Weighted Anderson clusters for the spin-3/2 Heisenberg bond-alternating chain with biquadratic exchange

Each cell n ∈ ℤ has spins aₙ and bₙ of length 3/2 (ħ = 1), and

H = Σₙ [aₙ·bₙ + 0.5 [bₙ·aₙ₊₁ + (aₙ·bₙ)²] + 0.25 (bₙ·aₙ₊₁)²].

Bound the ground-state energy per cell, e, by sharing each coupling among its copies in a finite cluster, equally and then optimally.

Gaps come from the printed, rounded bounds.

If the translates of K add up to H, then e is at least K's lowest level. All bounds are verified and rounded outwards. On the consecutive sites a₁, b₁, a₂, equal shares give

K = a₁·b₁ + (1/2) [b₁·a₂ + (a₁·b₁)²] + (1/4) (b₁·a₂)².

For total spin ½, with a₁ + b₁ of length 1 or 2, the matrix is [[63/64, −3√3/16], [−3√3/16, −9/64]]. The sectors of K begin at (27 − 24√3)/64 ≈ −0.228 for total spin ½ (2 multiplets), −0.073 for 3/2 (4), 0.054 for 5/2 (3), (207 − 84√3)/64 ≈ 0.961 for 7/2 (2) and 459/64 ≈ 7.172 for 9/2 (1). So e ≥ −0.228.

On the consecutive sites a₁, b₁, a₂, b₂, a₃ (written a₁…a₃), equal shares give

K = (1/2) (a₁·b₁ + a₂·b₂) + (1/4) [b₁·a₂ + b₂·a₃ + (a₁·b₁)² + (a₂·b₂)²] + (1/8) [(b₁·a₂)² + (b₂·a₃)²].

The lowest sectors of K begin at −0.010 for total spin ½ (20 multiplets), −0.0511 for 3/2 (34), −0.030 for 5/2 (36) and 0.098 for 7/2 (30). So e ≥ −0.052.

The lowest multiplet has ⟨a₁·b₁⟩ = −0.83 and ⟨a₂·b₂⟩ = −0.90; ⟨b₁·a₂⟩ = −1.41 and ⟨b₂·a₃⟩ = −1.55; ⟨(a₁·b₁)²⟩ = 0.90 and ⟨(a₂·b₂)²⟩ = 1.27; ⟨(b₁·a₂)²⟩ = 4.27 and ⟨(b₂·a₃)²⟩ = 3.82. To first order, moving part of a positive coupling to a copy with a higher mean raises the level, though the joint optimum need not follow this for every copy. Optimizing and rounding gives

K = 0.18 a₁·b₁ + 0.82 a₂·b₂ + 0.42 b₁·a₂ + 0.08 b₂·a₃ + 0.12 (a₁·b₁)² + 0.38 (a₂·b₂)² + 0.18 (b₁·a₂)² + 0.07 (b₂·a₃)².

The lowest sectors of K begin at −0.011 for total spin ½, −0.016 for 3/2, 0.005 for 5/2 and 0.082 for 7/2. So e ≥ −0.016. This cluster's −0.015 in the table below uses the shares before rounding.

Matrix-product states of bond dimension χ give e ≤ 0.203 (χ = 2), 0.085 (χ = 4), 0.056 (χ = 8), 0.044 (χ = 16), 0.042 (χ = 32) and 0.041 (χ = 48). For 6 of the 10 clusters tried, picked by their results, the table has the lower bound with equal shares, that level's total spin, and the bound with optimized shares. A gap is the distance to 0.041 as a fraction of that bound's depth below the infinite-temperature energy of 225/64.

cluster | spins | states | equal shares | total spin | gap | optimized | gap | time
a₁b₁a₂ | 3 | 64 | −0.228 | ½ | 7.7% | −0.228 | 7.7% | 0.01 s
a₁…b₂ | 4 | 256 | −0.074 | 0 | 3.3% | −0.074 | 3.3% | 0.01 s
a₁…a₃ | 5 | 1024 | −0.052 | 3/2 | 2.7% | −0.015 | 1.6% | 0.1 s
a₁…b₃ | 6 | 4096 | −0.023 | 2 | 1.8% | −0.002 | 1.2% | 0.5 s
b₁…a₄ | 6 | 4096 | −0.036 | 0 | 2.2% | −0.001 | 1.2% | 0.7 s
a₁…a₄ | 7 | 16384 | −0.024 | ½ | 1.9% | 0.015 | 0.75% | 2 s

So 0.015 ≤ e ≤ 0.041. The lower bound comes from the row a₁…a₄, by a separate certificate that is not printed. On b₁…a₄ optimizing gains 0.035. With the rest kept equal, reweighting aₙ·bₙ alone recovers under 0.1% of the unrounded gain; bₙ·aₙ₊₁ alone, 27%; (aₙ·bₙ)² alone, under 0.1%; (bₙ·aₙ₊₁)² alone, 0.5% (separate gains need not add up).

On a₁…a₄, the rounded shares below, listed from left to right, prove e ≥ 0.014. This cluster's 0.015 in the table above uses the shares before rounding. At the optimum, some state of the lowest level gives all copies of a term one mean. The means are uncertified.

term | copies' means at equal shares | new shares | common mean at the optimum | trial state
aₙ·bₙ | −0.80, −0.92, −0.90 | 0.08, 0.49, 0.43 | −0.888 | −0.893
bₙ·aₙ₊₁ | −1.50, −1.42, −1.56 | 0.15, 0.29, 0.06 | −1.516 | −1.546
(aₙ·bₙ)² | 0.78, 1.27, 1.28 | 0.05, 0.24, 0.21 | 1.160 | 1.164
(bₙ·aₙ₊₁)² | 4.47, 4.21, 3.80 | 0.08, 0.13, 0.04 | 4.326 | 4.499

Periodic rings have the uncertified energies per cell −0.0732 for 2 cells (below [0.015, 0.041]), 0.0910 for 3 (above) and 0.0259 for 4 (inside).

With coupling J on (bₙ·aₙ₊₁)², the cluster a₁…a₃ has these rounded best shares. The upper bounds use χ ≤ 16.

J | equal-share bound | shares of aₙ·bₙ | bₙ·aₙ₊₁ | (aₙ·bₙ)² | (bₙ·aₙ₊₁)² | e ≥ | e ≤
0.125 | −0.697 | 0.45, 0.55 | 0.45, 0.05 | 0.25, 0.25 | 0.1, 0.025 | −0.637 | −0.597
0.375 | 0.337 | 0.18, 0.82 | 0.44, 0.06 | 0.14, 0.36 | 0.26, 0.115 | 0.393 | 0.525
0.5 | 0.578 | 0.25, 0.75 | 0.5, 0 | 0.15, 0.35 | 0.35, 0.15 | 0.639 | 0.785
0.75 | 0.879 | 0.2, 0.8 | 0.5, 0 | 0.15, 0.35 | 0.55, 0.2 | 0.951 | 1.098